Choosing among the T1 and T2′ conditions

Example 1: SiC at 2.15 Å (triplet), in 6-31G

SiC, with its nuclei 2.15 Å apart along z. We keep 8 electrons in 16 localized ROHF/6-31G orbitals of the triplet, and freeze 12 core electrons. Filled in Hartree–Fock: 1 = s(Si), 2 = σ(Si–C), 3 = πx(Si–C). Half filled: 4 = σ′(Si–C), 5 = py(C). Empty: 6 = py(Si), 7 = σ*(Si–C), 8 = πx*(Si–C). Outer (empty, and beyond the valence shells): 9–12 = s, px, py, pz on Si; 13–16 = s, px, py, pz on C.

H is the Hamiltonian in these orbitals, defined by its integrals rounded to doubles, and E₀ is its lowest triplet energy, in this finite basis and not the continuum. Energies are in millihartree, measured from the Hartree–Fock energy, rounded to −326.50267 hartree. Hartree–Fock means the solution that our iterations reach, which need not be the lowest. Bounds are proved, rounding errors included, and other numbers are only computed. The bounds are rounded outwards, and the windows between them come from the printed numbers. A solve can stop short of its optimum, usually by under 0.1 millihartree, so two solves of the same program can differ slightly.

A lower bound L comes from a semidefinite program that writes H − L as a sum of squares, plus terms that vanish at this electron number and spin. The P, Q and G conditions supply the squares O†O in which O is a sum of terms a_p a_q (P), of terms a†_p a†_q (Q), or of terms a†_p a_q and a constant (G). The T2′ condition supplies (C + u)†(C + u) + (C + v)(C + v)†, whose three-body parts cancel. Here C is a sum of cubic terms a†_p a_q a_r, and u and v are sums of single annihilators. The T1 condition supplies C†C + CC† with C a sum of terms a_p a_q a_r. We take the state with S_z = S, and call cubic terms doublet or quartet as they change S_z by ½ or 3/2. The quartet part of T2′ has no u or v, so it is plain T2. The dual program minimizes the energy over one- and two-electron density matrices that give the vanishing terms a zero mean and no allowed square a negative one. No real state need have these relaxed density matrices. A square's mean is a quadratic form in its coefficients, so each condition says that this form's matrix has no negative eigenvalue. To write it, we normal-order the terms with respect to Hartree–Fock, and count distinct products of spin-orbital operators as orthonormal.

An upper bound comes from a trial state, for which we try two or more choices of orbitals and starting point, suggested by a rough solve with the whole T2′ doublet, and keep the most promising. Apart from the bound, we compute the state's second-order perturbation correction, from a random sample of its terms if there are too many to sum.

A selected-CI trial state of about 200,000 determinants in atom-centred orbitals gives E₀ ≤ −162.4, and second-order perturbation theory would lower its energy by less than 0.01. P, Q and G give E₀ ≥ −216.1, so the window between the bounds is 53.7 wide.

P, Q, G and the whole T2′ doublet give E₀ ≥ −170.6, a window of 8.2. All of T1 and the T2 quartet add less than 0.1 to that.

In full, the cubic conditions have 3840 rows (T1 doublet), 1120 rows (T1 quartet), 12032 rows (T2′ doublet) and 3840 rows (T2 quartet), one for each independent cubic term. We now start again without them, and add only some at a time, chosen by where their three orbital indices lie. Each round tries several additions, and keeps the one that gains most per new row. We stop after nine rounds, or sooner if we have fewer than four additions to try, or if what is left to gain is under 3% of the rise from our first bound to the whole T2′ doublet's. The sets of orbitals are these.
set | what it holds | orbitals
occupied | the filled and half-filled orbitals | 1–5
π | the π bonds and antibonds | 3, 8
empty | the empty orbitals | 6–16
correlated | the half-filled orbitals and those whose occupation changes most in the trial state | 3–6, 8

Before trying a change, we find the lowest and the fifth-lowest eigenvalue of the enlarged matrix at the present relaxed density matrices, in thousandths. A negative eigenvalue is a violation, and any above −0.05 is shown as 0.

For each cubic condition we consider all its rows, those with a repeated index, and those with at least one, two or three indices in each set. A round's candidates are the ones that would add at least 20 rows and at least 25% to our cubic rows, with only one of each size for each condition. If there are more than nine, we make a quick estimate of the lowest eigenvalue with each, and try the six with the lowest ratio of that to √(new rows), and three others at random.

Round 1. We try 9 of the 40 candidates.
addition | new rows | lowest eigenvalue | fifth
(a) T1 doublet, all three indices in the correlated set | 100 | −26.4 | 0
(b) T1 doublet, at least two indices in the π set | 144 | −19.5 | −12.2
(c) T1 doublet, a repeated index | 480 | −29.4 | −6.6
(d) T1 quartet, in full | 1120 | −7.1 | −3.0
(e) T2′ doublet, all three indices in the correlated set | 350 | −30.7 | −24.3
(f) T2′ doublet, at least two indices in the π set | 496 | −28.8 | −13.9
(g) T2 quartet, all three indices in the correlated set | 100 | −14.8 | 0
(h) T2 quartet, at least two indices in the correlated set | 870 | −18.5 | −7.5
(i) T2 quartet, at least two indices in the empty set | 2970 | −2.3 | −1.3
Gains (here and below, from the unrounded bounds), largest first: (e) 1.1, (f) 0.79, (b) 0.71, (i) 0.67, (c) 0.46, (a) 0.38, (h) 0.34, (d) 0.32, (g) 0.06.
We add (b), which gives E₀ ≥ −215.4, a window of 53.0.

Round 2, with 144 rows of T1 doublet. We try 9 of the 39 candidates.
addition | new rows | lowest eigenvalue | fifth
(a) T1 doublet, at least two indices in the occupied set | 816 | −29.7 | −17.9
(b) T1 doublet, at least one index in the π set | 1148 | −31.9 | −20.8
(c) T1 doublet, all three indices in the correlated set | 66 | −19.3 | −2.0
(d) T1 doublet, at least two indices in the correlated set | 726 | −26.0 | −21.6
(e) T1 doublet, a repeated index | 420 | −26.0 | −10.2
(f) T1 quartet, at least one index in the empty set | 1100 | −6.6 | −2.5
(g) T2′ doublet, all three indices in the correlated set | 350 | −21.7 | −17.5
(h) T2′ doublet, at least one index in the empty set | 11682 | −60.2 | −35.7
(i) T2 quartet, at least two indices in the empty set | 2970 | −2.7 | −1.6
Gains, largest first: (h) 31.8, (b) 4.3, (a) 3.4, (d) 3.2, (e) 1.2, (i) 0.79, (g) 0.74, (c) 0.25, (f) 0.23.
We add (d), which gives E₀ ≥ −212.2, a window of 49.8.

Round 3, with 870 rows of T1 doublet. We try 9 of the 34 candidates.
addition | new rows | lowest eigenvalue | fifth
(a) T1 doublet, at least two indices in the occupied set | 468 | −15.7 | −11.6
(b) T1 doublet, at least one index in the π set | 704 | −16.0 | −9.9
(c) T1 quartet, at least two indices in the correlated set | 240 | 0 | 0
(d) T1 quartet, in full | 1120 | −5.3 | −2.8
(e) T2′ doublet, all three indices in the correlated set | 350 | −12.4 | −3.9
(f) T2′ doublet, at least two indices in the correlated set | 2770 | −34.6 | −16.6
(g) T2′ doublet, a repeated index | 1952 | −27.7 | −15.2
(h) T2′ doublet, in full | 12032 | −61.5 | −37.7
(i) T2 quartet, all three indices in the empty set | 1210 | −0.1 | 0
Gains, largest first: (h) 41.6, (f) 7.3, (g) 6.4, (a) 2.9, (b) 2.1, (d) 0.17, (e) 0.16, (c) 0.00, (i) 0.00.
We add (a), which gives E₀ ≥ −209.3, a window of 46.9.

Round 4, with 1338 rows of T1 doublet. We try 9 of the 27 candidates.
addition | new rows | lowest eigenvalue | fifth
(a) T1 quartet, at least two indices in the empty set | 880 | −1.1 | 0
(b) T2′ doublet, all three indices in the correlated set | 350 | −10.1 | −0.4
(c) T2′ doublet, at least two indices in the correlated set | 2770 | −25.5 | −14.8
(d) T2′ doublet, at least one index in the correlated set | 8160 | −40.0 | −28.7
(e) T2′ doublet, at least one index in the π set | 3996 | −27.7 | −19.5
(f) T2′ doublet, all three indices in the empty set | 3872 | −0.3 | 0
(g) T2′ doublet, a repeated index | 1952 | −19.3 | −10.7
(h) T2′ doublet, in full | 12032 | −50.7 | −29.9
(i) T2 quartet, at least two indices in the empty set | 2970 | −6.6 | −1.7
Gains, largest first: (h) 38.8, (d) 28.6, (e) 9.9, (c) 5.6, (g) 5.2, (i) 0.91, (b) 0.11, (a) 0.01, (f) 0.01.
We add (d), which gives E₀ ≥ −180.8, a window of 18.4.

Round 5, with 1338 rows of T1 doublet and 8160 rows of T2′ doublet.
addition | new rows | lowest eigenvalue | fifth
(a) T1 doublet, in full | 2502 | −3.6 | −1.9
(b) T2′ doublet, at least two indices in the empty set | 3546 | −9.5 | −5.4
(c) T2′ doublet, at least one index in the empty set | 3852 | −11.5 | −8.5
(d) T2′ doublet, in full | 3872 | −15.2 | −10.4
(e) T2 quartet, at least one index in the correlated set | 2630 | −0.4 | −0.1
(f) T2 quartet, at least two indices in the empty set | 2970 | −0.7 | −0.3
(g) T2 quartet, at least one index in the empty set | 3740 | −1.7 | −1.0
(h) T2 quartet, in full | 3840 | −2.7 | −1.4
Gains, largest first: (d) 10.2, (c) 9.9, (b) 7.6, (a) 0.90, (h) 0.48, (g) 0.41, (f) 0.15, (e) 0.04.
We add (d), which gives E₀ ≥ −170.6, a window of 8.2.

Example 2: BSi⁻ at 2.00 Å (triplet), in 6-31G

The definitions and methods carry over from above, with every symbol now referring to this example.

BSi⁻, with its nuclei 2.00 Å apart along z. We keep 8 electrons in 16 localized ROHF/6-31G orbitals of the triplet, and freeze 12 core electrons. Filled in Hartree–Fock: 1 = σ(B–Si), 2 = πx(B–Si), 3 = s(Si). Half filled: 4 = σ*(B–Si), 5 = πy(B–Si). Empty: 6 = πx*(B–Si), 7 = πy*(B–Si), 8 = σ*′(B–Si). Outer (empty, and beyond the valence shells): 9–12 = s, px, py, pz on B; 13–16 = s, px, py, pz on Si.

Energies are in millihartree, measured from the Hartree–Fock energy, rounded to −313.41129 hartree.

A selected-CI trial state of about 200,000 determinants in localized orbitals gives E₀ ≤ −124.3, and second-order perturbation theory would lower its energy by 0.01. P and G alone give E₀ ≥ −176.5, so the window between the bounds is 52.2 wide.

P, Q, G and the whole T2′ doublet give E₀ ≥ −129.4, a window of 5.1. With all of T1 and the T2 quartet as well, E₀ ≥ −129.3, a window of 5.0.

In full, the cubic conditions have 3840 rows (T1 doublet), 1120 rows (T1 quartet), 12032 rows (T2′ doublet) and 3840 rows (T2 quartet), one for each independent cubic term. The sets of orbitals are these.
set | what it holds | orbitals
occupied | the filled and half-filled orbitals | 1–5
π | the π bonds and antibonds | 2, 5–7
B | the orbitals that involve B | 1, 2, 4–12
correlated | the half-filled orbitals and those whose occupation changes most in the trial state | 2, 4–6

We also try Q in every round until we add it.

Round 1. We try Q and 9 of the 42 candidates.
addition | new rows | lowest eigenvalue | fifth
(a) Q, in full | 496 | −64.0 | −1.2
(b) T1 doublet, at least two indices in the occupied set | 870 | −49.5 | −25.6
(c) T1 doublet, all three indices in the correlated set | 48 | −21.6 | 0
(d) T1 doublet, at least two indices in the correlated set | 576 | −40.8 | −20.1
(e) T1 doublet, a repeated index | 480 | −43.8 | −40.9
(f) T1 quartet, at least one index in the B set | 1100 | −19.4 | −17.5
(g) T2′ doublet, at least two indices in the occupied set | 2770 | −101.0 | −60.1
(h) T2′ doublet, at least one index in the correlated set | 6992 | −101.3 | −73.3
(i) T2′ doublet, at least two indices in the B set | 9262 | −106.7 | −64.3
(j) T2′ doublet, a repeated index | 1952 | −66.6 | −47.1
Gains (here and below, from the unrounded bounds), largest first: (i) 36.1, (h) 29.7, (g) 23.6, (j) 7.9, (a) 7.4, (b) 3.4, (e) 2.3, (d) 1.5, (f) 1.0, (c) 0.17.
We add (a), which gives E₀ ≥ −169.2, a window of 44.9.

Round 2, with 496 rows of Q. We try 9 of the 42 candidates.
addition | new rows | lowest eigenvalue | fifth
(a) T1 doublet, all three indices in the occupied set | 100 | 0 | 0
(b) T1 doublet, at least two indices in the occupied set | 870 | −28.8 | −13.7
(c) T1 doublet, all three indices in the correlated set | 48 | −14.6 | 0
(d) T1 doublet, at least two indices in the correlated set | 576 | −22.9 | −12.7
(e) T1 doublet, at least one index in the correlated set | 2256 | −34.7 | −18.8
(f) T1 doublet, all three indices in the B set | 1210 | −24.2 | −14.5
(g) T1 doublet, a repeated index | 480 | −22.3 | −4.7
(h) T2′ doublet, at least two indices in the occupied set | 2770 | −42.1 | −36.6
(i) T2′ doublet, at least two indices in the correlated set | 1856 | −34.3 | −24.1
Gains, largest first: (h) 19.9, (e) 5.0, (i) 4.4, (f) 2.0, (b) 1.9, (d) 1.0, (g) 0.38, (c) 0.04, (a) 0.00.
We add (h), which gives E₀ ≥ −149.3, a window of 25.0.

Round 3, with 496 rows of Q and 2770 rows of T2′ doublet. We try 9 of the 27 candidates.
addition | new rows | lowest eigenvalue | fifth
(a) T1 doublet, at least two indices in the occupied set | 870 | −8.8 | −0.5
(b) T1 doublet, all three indices in the B set | 1210 | −7.9 | −3.0
(c) T1 quartet, at least one index in the occupied set | 790 | −1.3 | −0.3
(d) T2′ doublet, at least one index in the occupied set | 5390 | −22.9 | −12.7
(e) T2′ doublet, at least two indices in the π set | 1144 | −15.5 | −10.1
(f) T2′ doublet, at least one index in the π set | 4996 | −20.4 | −13.8
(g) T2′ doublet, all three indices in the B set | 2716 | −19.7 | −11.2
(h) T2′ doublet, at least one index in the correlated set | 4582 | −18.4 | −12.4
(i) T2′ doublet, a repeated index | 1342 | −15.0 | −6.4
Gains, largest first: (d) 18.1, (f) 14.9, (h) 12.9, (g) 10.4, (i) 6.6, (e) 6.1, (b) 0.16, (a) 0.11, (c) 0.02.
We add (e), which gives E₀ ≥ −143.1, a window of 18.8.

Round 4, with 496 rows of Q and 3914 rows of T2′ doublet. We try 9 of the 22 candidates.
addition | new rows | lowest eigenvalue | fifth
(a) T1 quartet, in full | 1120 | −1.6 | −0.6
(b) T2′ doublet, at least one index in the occupied set | 4572 | −10.6 | −7.3
(c) T2′ doublet, at least one index in the π set | 3852 | −8.4 | −5.9
(d) T2′ doublet, all three indices in the B set | 2030 | −6.5 | −3.3
(e) T2′ doublet, at least two indices in the B set | 5758 | −9.3 | −5.1
(f) T2′ doublet, at least one index in the B set | 7802 | −12.0 | −7.5
(g) T2′ doublet, a repeated index | 1098 | −4.7 | −2.5
(h) T2′ doublet, in full | 8118 | −13.0 | −8.2
(i) T2 quartet, at least two indices in the B set | 2970 | −1.5 | −0.7
Gains, largest first: (h) 13.8, (f) 13.3, (b) 12.4, (e) 9.9, (c) 8.7, (d) 6.0, (g) 4.1, (i) 0.23, (a) 0.02.
We add (g), which gives E₀ ≥ −139.1, a window of 14.8.

Round 5, with 496 rows of Q and 5012 rows of T2′ doublet. We try 9 of the 17 candidates.
addition | new rows | lowest eigenvalue | fifth
(a) T1 doublet, at least one index in the B set | 3740 | −3.5 | −0.6
(b) T2′ doublet, at least one index in the occupied set | 4212 | −6.8 | −4.9
(c) T2′ doublet, at least one index in the π set | 3564 | −6.4 | −3.8
(d) T2′ doublet, at least two indices in the B set | 5148 | −5.1 | −3.6
(e) T2′ doublet, at least one index in the B set | 6840 | −8.4 | −5.0
(f) T2′ doublet, at least one index in the correlated set | 3240 | −4.9 | −3.7
(g) T2′ doublet, in full | 7020 | −8.5 | −5.7
(h) T2 quartet, at least one index in the occupied set | 2630 | −0.8 | −0.3
(i) T2 quartet, at least one index in the correlated set | 2256 | −0.5 | 0
Gains, largest first: (g) 9.7, (e) 9.4, (b) 8.8, (c) 7.3, (d) 6.8, (f) 5.8, (a) 0.07, (h) 0.03, (i) 0.00.
We add (b), which gives E₀ ≥ −130.2, a window of 5.9.

Example 3: the vinoxy radical with its H4–C1–C2–O dihedral at 120°, in 6-31G

The definitions and methods carry over from above, with every symbol now referring to this example.

The vinoxy radical (C₂H₃O, SMILES [CH2]C=O, with its heavy atoms numbered from the left), turned about its C1–C2 bond so that the dihedral H4–C1–C2–O is 120° (from 0°). Its nuclei are fixed at these points, in Å:
C1 0.195 0.273 −1.126
C2 0.256 −0.277 0.171
O −0.517 0.006 1.081
H4 1.036 0.826 −1.51
H5 −0.676 0.154 −1.745
H6 1.067 −1.007 0.341
We keep 17 electrons in 30 localized ROHF/6-31G orbitals of the doublet, and freeze 6 core electrons. Filled in Hartree–Fock: 1 = σ(C1–C2), 2 = σ(C1–H4), 3 = σ(C1–H5), 4 = σ(C2–O), 5 = π(C2–O), 6 = σ(C2–H6), 7 = sp(O), 8 = p(O). Half filled: 9 = p(C1). Empty: 10 = σ*(C1–C2), 11 = σ*(C1–H4), 12 = σ*(C1–H5), 13 = σ*(C2–O), 14 = π*(C2–O), 15 = σ*(C2–H6). Outer (empty, and beyond the valence shells): 16–19 = s, px, py, pz on C1; 20–23 = s, px, py, pz on C2; 24–27 = s, px, py, pz on O; 28 = s on H4; 29 = s on H5; 30 = s on H6.

H is the Hamiltonian in these orbitals, defined by its integrals rounded to doubles, and E₀ is its lowest doublet energy, in this finite basis and not the continuum. Energies are in millihartree, measured from the Hartree–Fock energy, rounded to −152.20468 hartree.

A selected-CI trial state of about 1 million determinants in localized orbitals gives E₀ ≤ −309.4, and second-order perturbation theory would lower its energy by 6.4. P, Q and G give E₀ ≥ −410.5, so the window between the bounds is 101.1 wide.

P, Q, G and the whole T2′ doublet give E₀ ≥ −319.3, a window of 9.9. With all of T1 and the T2 quartet as well, E₀ ≥ −319.2, a window of 9.8.

In full, the cubic conditions have 26100 rows (T1 doublet), 8120 rows (T1 quartet), 80100 rows (T2′ doublet) and 26100 rows (T2 quartet), one for each independent cubic term. The sets of orbitals are these.
set | what it holds | orbitals
occupied | the filled and half-filled orbitals | 1–9
valence | the valence orbitals | 1–15
π | the π bonds and antibonds | 5, 14
correlated | the half-filled orbitals and those whose occupation changes most in the trial state | 1–6, 8–15

Round 1. We try 9 of the 52 candidates.
addition | new rows | lowest eigenvalue | fifth
(a) T1 quartet, all three indices in the valence set | 910 | −7.5 | −5.2
(b) T1 quartet, at least one index in the valence set | 7210 | −8.6 | −6.4
(c) T1 quartet, all three indices in the correlated set | 728 | −7.2 | −4.8
(d) T2′ doublet, at least two indices in the occupied set | 17226 | −28.8 | −22.3
(e) T2′ doublet, all three indices in the valence set | 9900 | −26.4 | −23.5
(f) T2′ doublet, at least two indices in the valence set | 40050 | −36.2 | −32.4
(g) T2′ doublet, at least one index in the π set | 15028 | −24.8 | −14.4
(h) T2′ doublet, all three indices in the correlated set | 8036 | −24.6 | −21.3
(i) T2 quartet, at least one index in the valence set | 22950 | −10.6 | −9.7
Gains (here and below, from the unrounded bounds), largest first: (f) 79.7, (d) 50.7, (e) 28.7, (i) 24.6, (h) 22.6, (g) 16.6, (b) 3.6, (a) 0.93, (c) 0.71.
We add (d), which gives E₀ ≥ −359.8, a window of 50.4.

Round 2, with 17226 rows of T2′ doublet. We try 9 of the 28 candidates.
addition | new rows | lowest eigenvalue | fifth
(a) T1 doublet, at least one index in the valence set | 22950 | −4.6 | −2.9
(b) T1 quartet, at least one index in the valence set | 7210 | −2.5 | −2.0
(c) T2′ doublet, at least one index in the occupied set | 35532 | −11.3 | −9.4
(d) T2′ doublet, at least two indices in the valence set | 22824 | −11.5 | −8.6
(e) T2′ doublet, at least one index in the π set | 10634 | −9.7 | −6.0
(f) T2′ doublet, at least two indices in the correlated set | 21204 | −11.4 | −8.4
(g) T2′ doublet, at least one index in the correlated set | 50964 | −13.4 | −10.9
(h) T2′ doublet, a repeated index | 4914 | −5.4 | −4.3
(i) T2 quartet, at least one index in the π set | 4932 | −1.5 | −0.7
Gains, largest first: (g) 39.3, (c) 37.4, (d) 29.0, (f) 27.2, (e) 14.0, (h) 11.3, (a) 4.7, (b) 0.67, (i) 0.22.
We add (h), which gives E₀ ≥ −348.5, a window of 39.1.

Round 3, with 22140 rows of T2′ doublet. We try 9 of the 24 candidates.
addition | new rows | lowest eigenvalue | fifth
(a) T1 doublet, at least one index in the valence set | 22950 | −2.5 | −1.8
(b) T1 doublet, at least one index in the correlated set | 22260 | −2.5 | −1.7
(c) T2′ doublet, at least one index in the occupied set | 34020 | −7.2 | −5.4
(d) T2′ doublet, at least two indices in the valence set | 21420 | −7.5 | −5.4
(e) T2′ doublet, at least one index in the valence set | 49770 | −8.8 | −6.7
(f) T2′ doublet, at least one index in the π set | 10080 | −5.6 | −3.6
(g) T2′ doublet, at least two indices in the correlated set | 19800 | −7.4 | −5.4
(h) T2′ doublet, at least one index in the correlated set | 47880 | −8.8 | −6.6
(i) T2′ doublet, in full | 57960 | −8.8 | −6.8
Gains, largest first: (e) 29.2, (i) 29.2, (h) 28.6, (c) 27.7, (d) 23.9, (g) 21.9, (f) 12.1, (a) 2.0, (b) 1.5.
We add (f), which gives E₀ ≥ −336.5, a window of 27.1.

Round 4, with 32220 rows of T2′ doublet. We try 9 of the 19 candidates.
addition | new rows | lowest eigenvalue | fifth
(a) T1 quartet, in full | 8120 | −0.9 | −0.4
(b) T2′ doublet, at least one index in the occupied set | 27360 | −4.5 | −3.1
(c) T2′ doublet, at least two indices in the valence set | 15120 | −4.5 | −2.9
(d) T2′ doublet, at least one index in the valence set | 39690 | −5.6 | −4.0
(e) T2′ doublet, at least two indices in the correlated set | 13770 | −4.5 | −2.9
(f) T2′ doublet, at least one index in the correlated set | 37800 | −5.6 | −3.9
(g) T2′ doublet, in full | 47880 | −5.7 | −4.0
(h) T2 quartet, at least one index in the occupied set | 17280 | −0.5 | −0.2
(i) T2 quartet, in full | 26100 | −0.9 | −0.4
Gains, largest first: (g) 17.2, (d) 17.1, (f) 16.6, (b) 16.4, (c) 13.0, (e) 12.1, (a) 0.02, (h) 0.00, (i) 0.00.
We add (e), which gives E₀ ≥ −324.3, a window of 14.9.

Round 5, with 45990 rows of T2′ doublet. We try 9 of the 16 candidates.
addition | new rows | lowest eigenvalue | fifth
(a) T1 doublet, at least one index in the valence set | 22950 | −0.8 | −0.5
(b) T1 doublet, in full | 26100 | −0.8 | −0.6
(c) T2′ doublet, at least one index in the occupied set | 16470 | −1.0 | −0.8
(d) T2′ doublet, at least one index in the valence set | 25920 | −1.6 | −0.9
(e) T2′ doublet, at least one index in the correlated set | 24030 | −1.3 | −0.8
(f) T2′ doublet, in full | 34110 | −1.7 | −1.0
(g) T2 quartet, at least one index in the occupied set | 17280 | −0.2 | 0
(h) T2 quartet, at least two indices in the valence set | 13050 | −0.1 | 0
(i) T2 quartet, in full | 26100 | −0.2 | −0.1
Gains, largest first: (f) 5.1, (d) 5.0, (c) 4.6, (e) 4.4, (b) 0.41, (a) 0.02, (g) 0.00, (h) 0.00, (i) 0.00.
We add (c), which gives E₀ ≥ −319.7, a window of 10.3.